Bounds on the magnetization curve of the spin-1/2 Heisenberg antiferromagnet on the anisotropic triangular lattice, J = (1, 3/4)

Spins 1/2 sit on the infinite anisotropic triangular lattice. Its 2D cell has one site (A), and A(0,1) is A shifted by (0,1) cells. Each cell's three bonds form two symmetry classes:
class 1, J₁ = 1: A–A(0,1), A–A(1,−1) (making a connected net)
class 2, J₂ = 3/4: A–A(1,0) (making chains)
H = Σ J Sᵢ·Sⱼ − h Σ Sᶻᵢ counts each bond once, with ħ = 1. Bound the ground-state energy per site e at every h ≥ 0, and the field h* at which all spins become polarized.

Decimal bounds and ranges are rounded outwards (lower ends down, upper ends up), and the cone's coefficient of sin²θ up. Gaps and the trial energy's size come from the rounded bounds.

Let c₁, c₂ be the mean of ⟨S·S⟩ over each class, and m that of ⟨Sᶻ⟩. Then e = 2c₁ + (3/4)c₂ − hm. A piece with total spin T has Tᶻ ≤ T, so any rising line under its levels, plotted against T, is an operator inequality in Tᶻ. Averaged over the piece's symmetry copies, it holds for these means in any state. S₁, S₂, … are a piece's spins as listed, and a sum of spins shares its letter with its quantum number.

The bond A–A(0,1) has levels −3/4, 1/4 at T = 0, 1, so c₁ ≥ max[−3/4, 2m − 3/4].
The bond A–A(1,0) likewise gives c₂ ≥ max[−3/4, 2m − 3/4].
(a) On the triangle {A, A(1,0), A(0,1)}, T = S₁+S₂+S₃ gives S₁·S₂ + S₁·S₃ + S₂·S₃ = (1/2)T(T+1) − 9/8. Its lowest level for each T is −3/4, 3/4 at T = 1/2, 3/2, and Tᶻ averages to 3m. So
  2c₁ + c₂ ≥ max[−3/4, (9/2)m − 3/2].
(b) On the bow tie {A, A(0,1), A(−1,1), A(0,−1), A(1,−1)}, K = S₂+S₃, L = S₄+S₅, M = K+L and T = S₁+M give 2S₁·M + S₄·S₅ + S₂·S₃ = T(T+1) − M(M+1) + (1/2)L(L+1) + (1/2)K(K+1) − 9/4. Its lowest level for each T is −5/2, −5/2, 5/2 at T = 1/2, 3/2, 5/2, and Tᶻ averages to 5m. So
  8c₁ + 2c₂ ≥ max[−5/2, 25m − 10].

Minimizing e under these, with c₁ ≤ 1/4, c₂ ≤ 1/4 and |m| ≤ 1/2, gives a broken line:
h | optimal c₁, c₂ | optimal m | e ≥
0 to 9/4 | −1/4, −1/4 | 1/6 | −11/16 − (1/6)h
9/4 to 35/8 | −23/68, 7/68 | 7/34 | −163/272 − (7/34)h
above 35/8 | 1/4, 1/4 | 1/2 | 11/16 − (1/2)h
As e is concave in h, and its slope is at least −1/2, only the corners need proof, each by a positive combination of the inequalities:
  h = 0: e = (1/2)(2c₁ + c₂) + (1/4)(4c₁ + c₂) ≥ −3/8 − 5/16 = −11/16
  h = 9/4: e = (1/4)(4c₁ + 2c₂ − 9m) + (1/4)(4c₁ + c₂) ≥ −3/4 − 5/16 = −17/16
  h = 35/8: e = (1/2)(c₁ − 2m) + (3/8)(4c₁ + 2c₂ − 9m) ≥ −3/8 − 9/8 = −3/2

Trial states give upper bounds. In the cone state the spins have an azimuth advancing by 90° and 225° per cell along the axes, and one polar angle θ. So e ≤ −0.3535 sin²θ + (11/16) cos²θ − (1/2)h cos θ, which is least at cos θ ≈ 0.2402 h, up to 1.
State 1 has all spins up: c₁ = 1/4, c₂ = 1/4 and m = 1/2, so e ≤ 11/16 − (1/2)h.

The pieces are added one at a time below. Gaps are relative to 0.353, the size of the trial energy at h = 0. The last column is what the inequalities allow once e is at most the trial energy, before that is rounded.
h | e ≥ from bonds | with (a) | with (b) | e ≤ | gap | m over its saturated value
0 | −2.063 | −0.813 | −0.688 | −0.353 (cone) | 95% | ≤ 0.53
1 | −2.063 | −0.938 | −0.855 | −0.413 (cone) | 125% | ≤ 0.65
2 | −2.063 | −1.105 | −1.021 | −0.593 (cone) | 121% | ≤ 0.77
3 | −2.063 | −1.271 | −1.217 | −0.893 (cone) | 92% | 0.13 to 0.89
4 | −2.063 | −1.438 | −1.423 | −1.314 (cone) | 31% | 0.31 to 1.00

Above h = 35/8 the lower bound equals the polarized state's energy, so h* ≤ 35/8. The cone is lower than that state up to h = 4.164. So 4.164 ≤ h* ≤ 4.375.